Three gravitating masses, 1, 2 and 4

In the 3D continuum (ħ = 1), three particles with masses 1, 2 and 4 have
H = p₁²/2 + p₂²/4 + p₃²/8 − 2/r₁₂ − 4/r₁₃ − 8/r₂₃.
E is the bottom of the spectrum at zero total momentum.

Final and intermediate bounds are rounded outwards (lower ones down, upper ones up), with their coefficients rounded in the safe direction and the minima after the result to the nearest. Gaps come from the printed bounds.

1. Pairs. If the momentum k is conjugate to a separation r, then ak² − g/r is a hydrogen atom, so at least −g²/(4a). A sum of such terms is at least the sum of their minima. If each particle splits its kinetic energy equally among its pairs, they get a = 3/8, 5/16, 3/16, and E ≥ −(4/(3/8) + 16/(5/16) + 64/(3/16))/4 = −100.8.

2. Pairs at zero total momentum. Each of these momenta is conjugate to its pair's separation, and is squared using p₁ + p₂ + p₃ = 0:
k₁₂ = 0.9p₁ − p₂/10, k₁₂² = 0.9p₁² + p₂²/10 − 0.09p₃²
k₁₃ = 0.94p₁ − 0.06p₃, k₁₃² = 0.94p₁² − 0.0564p₂² + 0.06p₃²
k₂₃ = 0.68p₂ − 0.32p₃, k₂₃² = −0.2176p₁² + 0.68p₂² + 0.32p₃²
The kinetic energy is at least 0.209k₁₂² + 0.417k₁₃² + 0.371k₂₃², term by term:
p₁²: 0.9·0.209 + 0.94·0.417 − 0.2176·0.371 ≤ 1/2
p₂²: 0.1·0.209 − 0.0564·0.417 + 0.68·0.371 ≤ 1/4
p₃²: −0.09·0.209 + 0.06·0.417 + 0.32·0.371 ≤ 1/8
So E ≥ −(4/0.209 + 16/0.417 + 64/0.371)/4 ≥ −57.51.

3. Local energy. The positive ψ = exp(−4r₁₂/3 − 3.2r₁₃ − 32r₂₃/3) cancels every 1/r, and by Barta's inequality E is at least the least value of
Hψ/ψ = −4/3 − 6.4 − 128/3 − (64/15)·cos θ₁ − (64/9)·cos θ₂ − (128/15)·cos θ₃,
where θᵢ is the triangle's angle at i. With unit vectors eᵢ along the opposite sides, taken round the triangle, Σ wᵢ cos θᵢ = w₁w₂w₃(Σ 1/wᵢ² − |Σ eᵢ/wᵢ|²)/2. Dropping the square leaves ((128/15)·(64/9)/(64/15) + (128/15)·(64/15)/(64/9) + (64/9)·(64/15)/(128/15))/2 = 2576/225. So E ≥ −61.85.

4. A trial state. Any state's mean energy bounds E from above. Put r₁₂ = x + y, r₁₃ = x + z, r₂₃ = y + z, with volume r₁₂r₁₃r₂₃ dx dy dz. For the weight exp(−αx − βy − γz), let Π = αβγ. In units of 1/Π³, the overlap (the integral of 1) is 2(α + β + γ)(αβ + αγ + βγ) − 4Π, and the integral of 1/r₁₂ is 2α²β² + (α + β + γ)Π. By parts, ψ = e^(−F) has ⟨p²⟩ = ⟨∇²F⟩/2. Take ψ = exp(−r₁₂/2 − r₁₃ − 7r₂₃/2).
ψ² has (α, β, γ) = (3, 8, 9), Π = 216 and overlap 2·20·123 − 4·216 = 4056. 1/r₁₂ gives 2·24² + 4320 = 5472, 1/r₁₃ gives 2·27² + 4320 = 5778 and 1/r₂₃ gives 2·72² + 4320 = 14688.
Then p₁² gives (1/2)·5472 + 5778 = 8514, p₂² gives (1/2)·5472 + (7/2)·14688 = 54144 and p₃² gives 5778 + (7/2)·14688 = 57186. The kinetic energy is (1/2)·8514 + (1/4)·54144 + (1/8)·57186 = 99765/4 and the net attraction is 2·5472 + 4·5778 + 8·14688 = 151560.
Multiplying the exponents by λ gives ⟨H⟩ ≤ 6.1493λ² − 37.366λ. At λ ≈ 3.038, E ≤ −37.366²/(4·6.1493) ≤ −56.76.

Result: −57.51 ≤ E ≤ −56.76. Relative to the trial state's total binding, 56.76, the gaps are 77.6% (equal shares), 1.3% (tuned shares) and 9.0% (local energy). A large basis gives −56.83 (uncertified), 0.68 above the lower bound and 0.07 below the upper.

Since ⟨k²⟩ ≥ ⟨1/r⟩², step 2 also shows that the true ground state has Σ a(⟨1/r⟩ − g/(2a))² ≤ 57.51 − 56.76 = 0.75. Hence
⟨1/r₁₂⟩ lies within √(0.75/0.209) of 2/(2·0.209), so between 2.89 and 6.68; the trial state has 4.10.
⟨1/r₁₃⟩ lies within √(0.75/0.417) of 4/(2·0.417), so between 3.45 and 6.14; the trial state has 4.33.
⟨1/r₂₃⟩ lies within √(0.75/0.371) of 8/(2·0.371), so between 9.3 and 12.3; the trial state has 11.0.

Second case. Three particles with masses 1, 2 and 4 have
H = p₁²/2 + p₂²/4 + p₃²/8 − 1/r₁₂ − 1/r₁₃ − 1/r₂₃.

1. Pairs. If each particle splits its kinetic energy equally among its pairs, they get a = 3/8, 5/16, 3/16, and E ≥ −(1/(3/8) + 1/(5/16) + 1/(3/16))/4 = −2.8.

2. Pairs at zero total momentum.
k₁₂ = 2p₁/3 − p₂/3, k₁₂² = 2p₁²/3 + p₂²/3 − 2p₃²/9
k₁₃ = 3p₁/4 − p₃/4, k₁₃² = 3p₁²/4 − 3p₂²/16 + p₃²/4
k₂₃ = 0.6p₂ − 0.4p₃, k₂₃² = −0.24p₁² + 0.6p₂² + 0.4p₃²
The kinetic energy is at least 0.421k₁₂² + 0.389k₁₃² + 0.303k₂₃², term by term:
p₁²: (2/3)·0.421 + (3/4)·0.389 − 0.24·0.303 ≤ 1/2
p₂²: (1/3)·0.421 − (3/16)·0.389 + 0.6·0.303 ≤ 1/4
p₃²: −(2/9)·0.421 + (1/4)·0.389 + 0.4·0.303 ≤ 1/8
So E ≥ −(1/0.421 + 1/0.389 + 1/0.303)/4 ≥ −2.062.

3. Local energy. The positive ψ = exp(−2r₁₂/3 − 0.8r₁₃ − 4r₂₃/3) cancels every 1/r, and by Barta's inequality E is at least the least value of
Hψ/ψ = −1/3 − 0.4 − 2/3 − (8/15)·cos θ₁ − (4/9)·cos θ₂ − (4/15)·cos θ₃,
where θᵢ is the triangle's angle at i. Dropping the square leaves ((8/15)·(4/9)/(4/15) + (8/15)·(4/15)/(4/9) + (4/9)·(4/15)/(8/15))/2 = 161/225. So E ≥ −2.116.

4. A trial state. Take ψ = exp(−r₁₂ − 3r₁₃/2 − 5r₂₃/2).
ψ² has (α, β, γ) = (5, 7, 8), Π = 280 and overlap 2·20·131 − 4·280 = 4120. 1/r₁₂ gives 2·35² + 5600 = 8050, 1/r₁₃ gives 2·40² + 5600 = 8800 and 1/r₂₃ gives 2·56² + 5600 = 11872.
Then p₁² gives 8050 + (3/2)·8800 = 21250, p₂² gives 8050 + (5/2)·11872 = 37730 and p₃² gives (3/2)·8800 + (5/2)·11872 = 42880. The kinetic energy is (1/2)·21250 + (1/4)·37730 + (1/8)·42880 = 50835/2 and the net attraction is 8050 + 8800 + 11872 = 28722.
Multiplying the exponents by λ gives ⟨H⟩ ≤ 6.1693λ² − 6.9713λ. At λ ≈ 0.5650, E ≤ −6.9713²/(4·6.1693) ≤ −1.969.

Result: −2.062 ≤ E ≤ −1.969. Relative to the trial state's total binding, 1.969, the gaps are 42.2% (equal shares), 4.7% (tuned shares) and 7.5% (local energy). A large basis gives −1.972 (uncertified).

In the trial state at λ = 0.5650, ⟨p₁²⟩ ≈ 1.6465, ⟨p₂²⟩ ≈ 2.9234 and ⟨p₃²⟩ ≈ 3.3224. The pair terms of step 2 then average:
12: 0.421·1.3338 − 1.1039 ≈ −0.542, against the minimum −0.594
13: 0.389·1.5173 − 1.2068 ≈ −0.617, against the minimum −0.643
23: 0.303·2.6878 − 1.6281 ≈ −0.814, against the minimum −0.825

Third case. Three particles with masses 1, 2 and 4 have
H = p₁²/2 + p₂²/4 + p₃²/8 − 1/r₁₂ − 3/r₁₃ − 3/r₂₃.

1. Pairs. If each particle splits its kinetic energy equally among its pairs, they get a = 3/8, 5/16, 3/16, and E ≥ −(1/(3/8) + 9/(5/16) + 9/(3/16))/4 = −298/15 ≥ −19.867.

2. Pairs at zero total momentum.
k₁₂ = 0.7p₁ − 0.3p₂, k₁₂² = 0.7p₁² + 0.3p₂² − 0.21p₃²
k₁₃ = 7p₁/8 − p₃/8, k₁₃² = 7p₁²/8 − 7p₂²/64 + p₃²/8
k₂₃ = 0.7p₂ − 0.3p₃, k₂₃² = −0.21p₁² + 0.7p₂² + 0.3p₃²
The kinetic energy is at least 0.199k₁₂² + 0.495k₁₃² + 0.349k₂₃², term by term:
p₁²: 0.7·0.199 + (7/8)·0.495 − 0.21·0.349 ≤ 1/2
p₂²: 0.3·0.199 − (7/64)·0.495 + 0.7·0.349 ≤ 1/4
p₃²: −0.21·0.199 + (1/8)·0.495 + 0.3·0.349 ≤ 1/8
So E ≥ −(1/0.199 + 9/0.495 + 9/0.349)/4 ≥ −12.249.

3. Local energy. The positive ψ = exp(−2r₁₂/3 − 2.4r₁₃ − 4r₂₃) cancels every 1/r, and by Barta's inequality E is at least the least value of
Hψ/ψ = −1/3 − 3.6 − 6 − 1.6·cos θ₁ − (4/3)·cos θ₂ − 2.4·cos θ₃,
where θᵢ is the triangle's angle at i. Dropping the square leaves (2.4·1.6/(4/3) + 2.4·(4/3)/1.6 + 1.6·(4/3)/2.4)/2 = 649/225. So E ≥ −12.818.

4. A trial state. Take ψ = exp(−r₁₂/2 − 3r₁₃/2 − 5r₂₃/2).
ψ² has (α, β, γ) = (4, 6, 8), Π = 192 and overlap 2·18·104 − 4·192 = 2976. 1/r₁₂ gives 2·24² + 3456 = 4608, 1/r₁₃ gives 2·32² + 3456 = 5504 and 1/r₂₃ gives 2·48² + 3456 = 8064.
Then p₁² gives (1/2)·4608 + (3/2)·5504 = 10560, p₂² gives (1/2)·4608 + (5/2)·8064 = 22464 and p₃² gives (3/2)·5504 + (5/2)·8064 = 28416. The kinetic energy is (1/2)·10560 + (1/4)·22464 + (1/8)·28416 = 14448 and the net attraction is 4608 + 3·5504 + 3·8064 = 45312.
Multiplying the exponents by λ gives ⟨H⟩ ≤ 4.85484λ² − 15.2258λ. At λ ≈ 1.568, E ≤ −15.2258²/(4·4.85484) ≤ −11.937.

Result: −12.249 ≤ E ≤ −11.937. Relative to the trial state's total binding, 11.937, the gaps are 66.4% (equal shares), 2.6% (tuned shares) and 7.4% (local energy). A large basis gives −11.946 (uncertified).

In the trial state at λ = 1.568, ⟨p₁²⟩ ≈ 8.72415, ⟨p₂²⟩ ≈ 18.5586 and ⟨p₃²⟩ ≈ 23.4759. The pair terms of step 2 then average:
12: 0.199·6.74455 − 2.42787 ≈ −1.086, against the minimum −1.256
13: 0.495·8.53827 − 3·2.89996 ≈ −4.473, against the minimum −4.545
23: 0.349·18.2017 − 3·4.24877 ≈ −6.394, against the minimum −6.447